Two-sided bounds on the π ionization energies of 2-borylthiophene

2-Borylthiophene, C₄H₅BS, is the planar ring S–C(BH₂)–CH–CH–CH, numbered 1 to 5 in that order, with B6 on C2. The ring atoms lie on a circle in the yz plane, with z pointing from its centre to S1 and numbers increasing from +z towards +y, and outside bonds are radial (120° angles within substituents). It has S1–C2 = 1.74, C2–C3 = 1.41, C3–C4 = 1.41, C4–C5 = 1.39, C5–S1 = 1.71, C2–B6 = 1.52, B–H = 1.19 and C–H = 1.09 Å. Ĥ is the Coulomb Hamiltonian of 6 π electrons (44 more are frozen) in 6 orbitals: π₁² π₂² π₃² of Hartree–Fock (RHF) in cc-pVDZ, and the 3 virtual π combinations closest to the STO-3G space. Its rounded integrals define a finite-basis problem, not the continuum one. Energies are in eV, with totals counted from E(RHF) = −576.578 Eh. The Fock levels are π₁ −14.31 (31% on S1), π₂ −9.46 (53% on S1), π₃ −9.19 (38% on C2), π₄ 3.64 (40% on B6), π₅ 7.81 (31% on B6) and π₆ 10.29 (30% on C3). Percentages are uncertified weights of orbitals on atoms and, below, of vectors in excitations i → a of the RHF determinant (only the largest are listed).

ψ is the lowest of 175 ¹A′ states (in Cs). Bound the vertical ionization energies I₁ ≤ I₂ ≤ …, counted within each symmetry, to ²A″ states of C₄H₅BS⁺ in the same orbitals, with trial spaces of up to n + 1 holes and n particles (1h, 2h1p, …) and sharp floors under higher levels. Bounds are rounded outwards. Widths are taken from the printed bounds; other table entries, intermediate steps and diagnostics use unrounded values.

As exceptions, the intervals for I + ε and comparisons between bounds come from the printed numbers. In the tables, the Ritz value θ₁ is an upper bound, and so is rounded up.

A converged Temple bound fixes ψ's energy at −1.2309. Counted from there, Ritz values θ_j are upper bounds on I_j. Let W be the Gram matrix of their residuals, with W₁₁ = σ₁². Let β_m be level m + 1, rounded down after an untimed diagonalization and proved by a Cholesky factorization, so that I_(m+1) ≥ β_m. If θ_m < β_m, the eigenvalues of the m×m matrix θ_j δ_jk − W_jk/√((β_m − θ_j)(β_m − θ_k)) are lower bounds on I₁ to I_m (Lehmann; Temple for m = 1).

²A″ has 210 states, beginning with 45% π₃ hole, 45% π₃ hole, 65% π₁ hole and 67% π₂ π₃ → π₄, and β₁ = 9.15, β₂ = 12.70 and β₃ = 15.08. The bare π₃ hole has θ = 9.194 + 1.231, and 38% of its variance is from 2h1p terms; its largest part is 13% π₁ π₃ → π₄. At 4h3p, θ₁ = 9.059, θ₂ = 9.168, W₁₁ = 0.4853, W₂₂ = 0.4109 and |W₁₂| = 0.2128. Temple gives I₁ ≥ 9.059 − 0.4853/(9.15 − 9.059) ≈ 3.7. For m = 2 the diagonal is 9.059 − 0.4853/3.641 = 8.93 and 9.168 − 0.4109/3.532 = 9.05, and the coupling 0.2128/√(3.641×3.532) = 0.0593, so I₁ ≥ 8.90 and I₂ ≥ 9.07.
space | size | ms | θ₁ | σ₁ | I₁ ≥ (m = 1) | I₁ ≥ (m = 2) | I₁ ≥ (m = 3) | I₂ without β₁ | I₃ without β₂
1h | 3 | 0.6 | 10.43 | 4.68 | – | −2.81 | – | [0.80, 10.69] | ≤ 15.55
2h1p | 30 | 0.6 | 9.77 | 3.85 | – | 2.89 | 0.78 | [6.67, 10.05] | [7.01, 13.69]
3h2p | 105 | 1 | 9.10 | 1.28 | −21.27 | 8.61 | 8.79 | [8.92, 9.22] | [11.70, 12.79]
4h3p | 180 | 3 | 9.059 | 0.697 | 3.739 | 8.901 | 8.965 | [9.107, 9.168] | [12.42, 12.73]
5h4p | 207 | 5 | 9.0477 | 0.0469 | 9.0261 | 9.0470 | 9.0472 | [9.1585, 9.1588] | [12.7044, 12.7052]
At 3h2p, m = 3 is 98 times as tight as Temple.

The best bounds, including those from β, compare with Koopmans' theorem (ε is the Fock level, as rounded) as follows, for the distinct tabulated levels enclosed to within 2 eV:
state | largest part | I | width/I | Koopmans' −ε | I + ε
1 ²A″ | 45% π₃ hole | [9.0472, 9.0477] | 0.0055% | – | –
2 ²A″ | 45% π₃ hole | [9.1585, 9.1588] | 0.0033% | – | –
3 ²A″ | 65% π₁ hole | [12.7044, 12.7052] | 0.0063% | 14.31 | [−1.6056, −1.6048]